Free energy of a spin-1/2 Heisenberg cluster of seven sites

Quantum spins a, b, c, d, e, f, g of size 1/2 have H = ΣJ S·S′ = a·c + b·c + b·d + b·e + c·f + d·f + e·f + e·g − (c·d + d·e). With ħ and Boltzmann's constant 1, bound F = −T ln Z at T = 1.

Bounds are rounded outwards (lower ones down, upper ones up), and the gaps between them come from the printed numbers.

There are 2⁷ = 128 states. With X = S(S + 1) = 3/4, the means mₙ of Hⁿ over them are m₁ = 0, m₂ = ΣJ²XX′/3 = (8×(3/4)² + 2×(3/4)²)/3 = 15/8 and, with four triangles, bcd, bde, cdf and def, m₃ = (2/3)ΣΠ(JX) − ΣJ³XX′/6 = (2/3)(−4×27/64) − (27/8)/6 = −27/16. Exact integer traces give the next ones as 315/32, −705/32, 21933/256, −133959/512.

Adding angular momenta, c·(a + b + f) ≥ −5/4, d·(b + f) ≥ −1, e·(b + f + g) ≥ −5/4 and −d·(c + e) ≥ −1/2, so H ≥ −4. Likewise c·(a + b + f) ≤ 3/4, d·(b + f) ≤ 1/2, e·(b + f + g) ≤ 3/4 and −d·(c + e) ≤ 1, so H ≤ 3.

Z/128 is the mean over the spectrum of φ(x) = exp(−x), whose derivatives alternate in sign. A Gauss, Radau or Lobatto rule replaces the spectrum by a few weighted nodes with the same first K moments. It fixes none, one or both of those two ends as nodes, and the others are the roots of an orthogonal polynomial. By Hermite's remainder it overestimates Z if it has a node at −4, and otherwise underestimates it.
K = 2: Radau gives (15/143) φ(−4) + (128/143) φ(15/32) ≈ 5.727 + 0.560, so F ≥ −6.691.
   Radau gives (24/29) φ(−5/8) + (5/29) φ(3) ≈ 1.546 + 0.009, so F ≤ −5.293.
K = 3: Lobatto gives (393/6020) φ(−4) + 0.8425 φ(−1/54) + (421/4564) φ(3) ≈ 3.564 + 0.858 + 0.005, so F ≥ −6.340.
   Gauss, from the roots of 40x² + 36x − 75, gives 0.3439 φ((−9 − √831)/20) + 0.6561 φ((−9 + √831)/20) ≈ 2.279 + 0.243, so F ≤ −5.777.
K = 4: Radau, from the roots of 842x² − 63x − 1194, gives 0.03071 φ(−4) + 0.44832 φ(−1.1540) + 0.5210 φ(1.229) ≈ 1.677 + 1.422 + 0.152, so F ≥ −6.031.
   Radau, from the roots of 262x² + 441x − 363, gives 0.24117 φ(−2.2886) + 0.7202 φ(0.6054) + (171/4424) φ(3) ≈ 2.3782 + 0.3931 + 0.0019, so F ≤ −5.872.
K = 5: Lobatto, from the roots of 16520x² + 8982x − 23237, gives 0.02385 φ(−4) + 0.3556 φ(−1.489) + 0.6019 φ(0.9449) + 0.01867 φ(3) ≈ 1.302 + 1.576 + 0.234 + 0.001, so F ≥ −5.988.
   Gauss, from the roots of 4104x³ + 8540x² − 13860x − 9087, gives 0.10559 φ(−2.9675) + 0.49003 φ(−0.52760) + 0.4044 φ(1.414) ≈ 2.053 + 0.831 + 0.098, so F ≤ −5.944.
K = 6: Radau, from the roots of x³ + 0.91704x² − 3.2901x − 0.56377, gives 0.01448 φ(−4) + 0.16693 φ(−2.2616) + 0.4779 φ(−0.1651) + 0.3407 φ(1.510) ≈ 0.791 + 1.602 + 0.564 + 0.075, so F ≥ −5.962.
   Radau, from the roots of x³ + 2.7126x² − 2.3138x − 3.0895, gives 0.082468 φ(−3.136) + 0.43363 φ(−0.8030) + 0.47643 φ(1.227) + 0.0074727 φ(3) ≈ 1.898 + 0.968 + 0.140 + 0.0004, so F ≤ −5.952.

Twenty traces took <0.01 s. Gaps are relative to −T ln 128 − F, which is 1.11 at the last row's midpoint.
K | F ≥ | F ≤ | gap
6 | −5.9612 | −5.9527 | 0.77%
7 | −5.9585 | −5.9567 | 0.16%
8 | −5.95740 | −5.95712 | 0.025%
9 | −5.957310 | −5.957266 | 0.0040%
10 | −5.9572839 | −5.9572779 | 0.00054%
11 | −5.95728190 | −5.95728108 | 7.4×10⁻⁵%
For the lower bound at K = 6, the bond-by-bond floor −13/2 gives −5.9778, and the floor −3.75 from a certified diagonalization gives −5.9598.

The susceptibility has χT = tr M²e^(−H/T)/Z, with M = ΣSᶻ. The same rules bound that trace, on the spectrum weighted by M², and it is divided by the opposite bound on Z. The mean of M² over all states is ΣX/3 = 7/4, that of M²H is (2/9)ΣJXX′ = 3/4, and higher powers of H give 93/32, 57/64, 1267/128, −789/128. With K = 12:
T | F ≥ | F ≤ | χT ≥ | χT ≤
4 | −19.660 | −19.659 | 1.552 | 1.553
2 | −10.234 | −10.233 | 1.341 | 1.342
1 | −5.958 | −5.957 | 0.953 | 0.954
1/2 | −4.402 | −4.401 | 0.534 | 0.535
1/4 | −3.961 | −3.955 | 0.30 | 0.33